Testing eight moments of three qubits

X, Y, Z are Pauli matrices. Does any state have these means?
  (a) ⟨X₁⟩ = 0.1, ⟨X₂⟩ = −0.2, ⟨X₁X₂⟩ = 0.5, ⟨X₁Z₃⟩ = −0.1, ⟨X₂Z₃⟩ = −0.5, ⟨Z₂Z₃⟩ = 0.8, ⟨X₁X₂Z₃⟩ = 0.5, ⟨X₁Z₂Z₃⟩ = 0.8
  (b) ⟨X₁⟩ = 0.9, ⟨X₂⟩ = 0.5, ⟨X₁X₂⟩ = 0.7, ⟨X₁Z₃⟩ = 0.7, ⟨X₂Z₃⟩ = 0.4, ⟨Z₂Z₃⟩ = 0.1, ⟨X₁X₂Z₃⟩ = 0.5, ⟨X₁Z₂Z₃⟩ = 0.4
  (c) ⟨X₁⟩ = −0.3, ⟨X₂⟩ = 0.3, ⟨X₁X₂⟩ = 0.3, ⟨X₁Z₃⟩ = 0.9, ⟨X₂Z₃⟩ = 0.3, ⟨Z₂Z₃⟩ = 1, ⟨X₁X₂Z₃⟩ = 0.3, ⟨X₁Z₂Z₃⟩ = −0.5
  (d) ⟨X₁⟩ = −0.1, ⟨X₂⟩ = −0.1, ⟨X₁X₂⟩ = 0.5, ⟨X₁Z₃⟩ = 0.7, ⟨X₂Z₃⟩ = 0.2, ⟨Z₂Z₃⟩ = 0, ⟨X₁X₂Z₃⟩ = −0.7, ⟨X₁Z₂Z₃⟩ = −0.5

(a) For A = x₁ + x₂·X₁ + x₃·X₁X₂ + x₄·X₂Z₃ + x₅·Z₂Z₃ with real x, every state has ⟨A†A⟩ = xᵀMx ≥ 0. Here Mᵢⱼ is the real part of ⟨Oᵢ†Oⱼ⟩, for the operators O in A:
  M₁₁ = 1; M₁₂ = ⟨X₁⟩; M₁₃ = ⟨X₁X₂⟩; M₁₄ = ⟨X₂Z₃⟩; M₁₅ = ⟨Z₂Z₃⟩
  M₂₂ = 1; M₂₃ = ⟨X₂⟩; M₂₄ = ⟨X₁X₂Z₃⟩; M₂₅ = ⟨X₁Z₂Z₃⟩
  M₃₃ = 1; M₃₄ = ⟨X₁Z₃⟩; M₃₅ = 0
  M₄₄ = 1; M₄₅ = 0
  M₅₅ = 1
With the given numbers, M = [[1, 0.1, 0.5, −0.5, 0.8], [0.1, 1, −0.2, 0.5, 0.8], [0.5, −0.2, 1, −0.1, 0], [−0.5, 0.5, −0.1, 1, 0], [0.8, 0.8, 0, 0, 1]]. No principal 2 × 2 minor is negative. Completing squares,
  10xᵀMx = (2/5)(4x₁ + 4x₂ + 5x₅)² + (1/10)(5x₁ − 2x₂ + 10x₃ − x₄)² + (1/20)(−11x₁ + 8x₂ + 12x₄)² + (1/30)(7x₁ + 9x₄)² − (79/12)x₁².

The squared forms are independent, so a negative coefficient makes xᵀMx negative for some x, and no state has these means. For example, A = 1 + X₁ − 2Z₂Z₃ demands 6 + 2⟨X₁⟩ − 4⟨Z₂Z₃⟩ − 4⟨X₁Z₂Z₃⟩ ≥ 0, but 6 + 2·0.1 − 4·0.8 − 4·0.8 = −0.2.

(b) With the given numbers, M = [[1, 0.9, 0.7, 0.4, 0.1], [0.9, 1, 0.5, 0.5, 0.4], [0.7, 0.5, 1, 0.7, 0], [0.4, 0.5, 0.7, 1, 0], [0.1, 0.4, 0, 0, 1]]. Completing squares,
  10xᵀMx = (1/10)(x₁ + 4x₂ + 10x₅)² + (1/10)(7x₁ + 5x₂ + 10x₃ + 7x₄)² + (3/170)(−3x₁ + 5x₂ + 17x₄)² + (4/2465)(57x₁ + 58x₂)² − (25/58)x₁².

No state has these means: A = 4 − 4X₁ − 2X₁X₂ + 2X₂Z₃ + Z₂Z₃ demands 41 − 32⟨X₁⟩ − 16⟨X₁X₂⟩ + 16⟨X₂Z₃⟩ + 8⟨Z₂Z₃⟩ + 16⟨X₂⟩ − 16⟨X₁X₂Z₃⟩ − 8⟨X₁Z₂Z₃⟩ − 8⟨X₁Z₃⟩ ≥ 0, but 41 − 32·0.9 − 16·0.7 + 16·0.4 + 8·0.1 + 16·0.5 − 16·0.5 − 8·0.4 − 8·0.7 = −0.6.

(c) With the given numbers, M = [[1, −0.3, 0.3, 0.3, 1], [−0.3, 1, 0.3, 0.3, −0.5], [0.3, 0.3, 1, 0.9, 0], [0.3, 0.3, 0.9, 1, 0], [1, −0.5, 0, 0, 1]]. Completing squares,
  10xᵀMx = (5/2)(2x₁ − x₂ + 2x₅)² + (1/10)(3x₁ + 3x₂ + 10x₃ + 9x₄)² + (1/190)(3x₁ + 3x₂ + 19x₄)² + (1/9462)(40x₁ + 249x₂)² − (278/249)x₁².

No state has these means: A = 4 − X₁X₂ − X₂Z₃ − 4Z₂Z₃ demands 34 − 8⟨X₁X₂⟩ − 8⟨X₂Z₃⟩ − 32⟨Z₂Z₃⟩ + 2⟨X₁Z₃⟩ ≥ 0, but 34 − 8·0.3 − 8·0.3 − 32 + 2·0.9 = −1.

(d) With the given numbers, M = [[1, −0.1, 0.5, 0.2, 0], [−0.1, 1, −0.1, −0.7, −0.5], [0.5, −0.1, 1, 0.7, 0], [0.2, −0.7, 0.7, 1, 0], [0, −0.5, 0, 0, 1]]. Completing squares,
  10xᵀMx = (5/2)(−x₂ + 2x₅)² + (1/10)(10x₁ − x₂ + 5x₃ + 2x₄)² + (1/30)(−x₂ + 15x₃ + 12x₄)² + (8/15)(−4x₂ + 3x₄)² − (7/6)x₂².

No state has these means: A = 1 + 2X₁ − 2X₁X₂ + 3X₂Z₃ + Z₂Z₃ demands 19 + 4⟨X₁⟩ − 4⟨X₁X₂⟩ + 6⟨X₂Z₃⟩ + 2⟨Z₂Z₃⟩ − 8⟨X₂⟩ + 12⟨X₁X₂Z₃⟩ + 4⟨X₁Z₂Z₃⟩ − 12⟨X₁Z₃⟩ ≥ 0, but 19 + 4·(−0.1) − 4·0.5 + 6·0.2 − 8·(−0.1) + 12·(−0.7) + 4·(−0.5) − 12·0.7 = −0.2.